A Delsarte–Yudin test of the axes through a cyclic code of length 31 and dimension 10 over GF(2) as a ground state of 1/r on ℝP³⁰

N = 1024 undirected axes in ℝ³¹ act as classical particles. Two at an angle θ have the distance r = sin θ. The energy E sums 1/r over all 523776 pairs, and E₀ is its minimum. The candidate is the axes through the sequences of length 31 over GF(2) that obey the linear recurrence with characteristic polynomial z¹⁰ + z⁹ + z⁴ + z³ + 1, with each symbol replaced by ±1 and the whole vector normalized.

Bounds are rounded outwards (lower ones down, upper ones up). Unlike other decimals, differences from a bound (also as percentages) use its printed value.

Words that differ in w places have the inner product 1 − (2/31)w. The code is linear, and listing it gives each word's partners as 310 at w = 12, 527 at w = 16, 186 at w = 20. For axes these inner products are squared.

With t = cos²θ, a pair has f(t) = 1/(1 − t)^(1/2). The zonal polynomials of ℝP³⁰ are P₁ = (31t − 1)/30, P₂ = (385t² − 66t + 1)/320, P₃ = (3367t³ − 1295t² + 105t − 1)/2176, P₄ = (848003t⁴ − 552188t³ + 101010t² − 5180t + 35)/391680, P₅ = (1077193t⁵ − 1031355t⁴ + 320866t³ − 37310t² + 1365t − 7)/330752, … Decimals are calculated from unrounded values, and then rounded.
t | partners n | f | P₁ | P₂ | P₃ | P₄ | P₅
1/961 | 527 | 1.0005207 | −1/31 | 2689/923521 | −0.00040999 | 7.5875×10⁻⁵ | −1.6991×10⁻⁵
49/961 | 310 | 1.0265126 | 3/155 | −0.0042635 | 0.00065871 | −8.6752×10⁻⁵ | 4.6390×10⁻⁶
81/961 | 186 | 1.0450098 | 5/93 | −5275/923521 | 0.00030617 | 7.1866×10⁻⁵ | −3.7328×10⁻⁵
So E/N = ½ Σ n f = 519.9326. The candidate's structure factors S_k = 1 + Σ n P_k are S₁ = 0, S₂ = 4480/29791, S₃ = 1.0451, S₄ = 1.0265, S₅ = 0.98554, so it's a 1-design. Any configuration's S_k are sums of squares, and for h = Σ c_k P_k,
2E/N = 1024c₀ − h(1) + Σ n (f − h) + Σ_(k≥1) c_k S_k.
A bound needs h ≤ f and c₁, c₂, … ≥ 0.

Interpolating f at its own 1/961, 1/961, 49/961, 49/961, 81/961, 81/961 gives Newton coefficients 1.0005207, 0.50078145, 0.39236075, 0.34305698, 0.32576771, 0.31885844, and h = 1.0173867 + 0.55944505 P₁ + 0.45284243 P₂ + 0.38109925 P₃ + 0.26373742 P₄ + 0.09790545 P₅. It proves E₀/N ≥ 519.5157, and misses the candidate by (c₂S₂ + c₃S₃ + c₄S₄ + c₅S₅)/2 ≈ 0.417.

In an ideal 2-design, the 1023 partners would have Σt = 993/31, Σt² = 683/341. Radau quadrature puts them at 0 and the root of 10923t − 683, that is at 0, 0.0625, with weights 510.72, 512.28. Let h touch f nearby. The divided differences of f at 0, 1/15, 1/15 are
order 0: 1, 1.0350983, 1.0350983
order 1: 0.52647509, 0.55451697
order 2: 0.42062823
Newton's products expand as
t = 1/31 + (30/31) P₁
t(t − 1/15) = 4/5115 + (22/217) P₁ + (64/77) P₂
So h = 1.017312 + 0.55213635 P₁ + 0.34961308 P₂. The slack f − h = t(t − 1/15)² f⁽³⁾(ξ)/6 is nonnegative, like every derivative of f. Hence E₀/N ≥ (1024c₀ − h(1))/2 ≈ (1024 × 1.017312 − 1.9190614)/2, and
519.9042 ≤ E₀/N ≤ 519.9326.

These bounds differ by 0.0284, which is 6.2% of the 0.461 saved over random positions. Of the slack, 1.5% comes from t = 1/961, 2.5% from t = 49/961, 3.3% from t = 81/961 and 92.7% from S₂.

Lower degrees give 519.70 (degree 1, contacts at 0.031).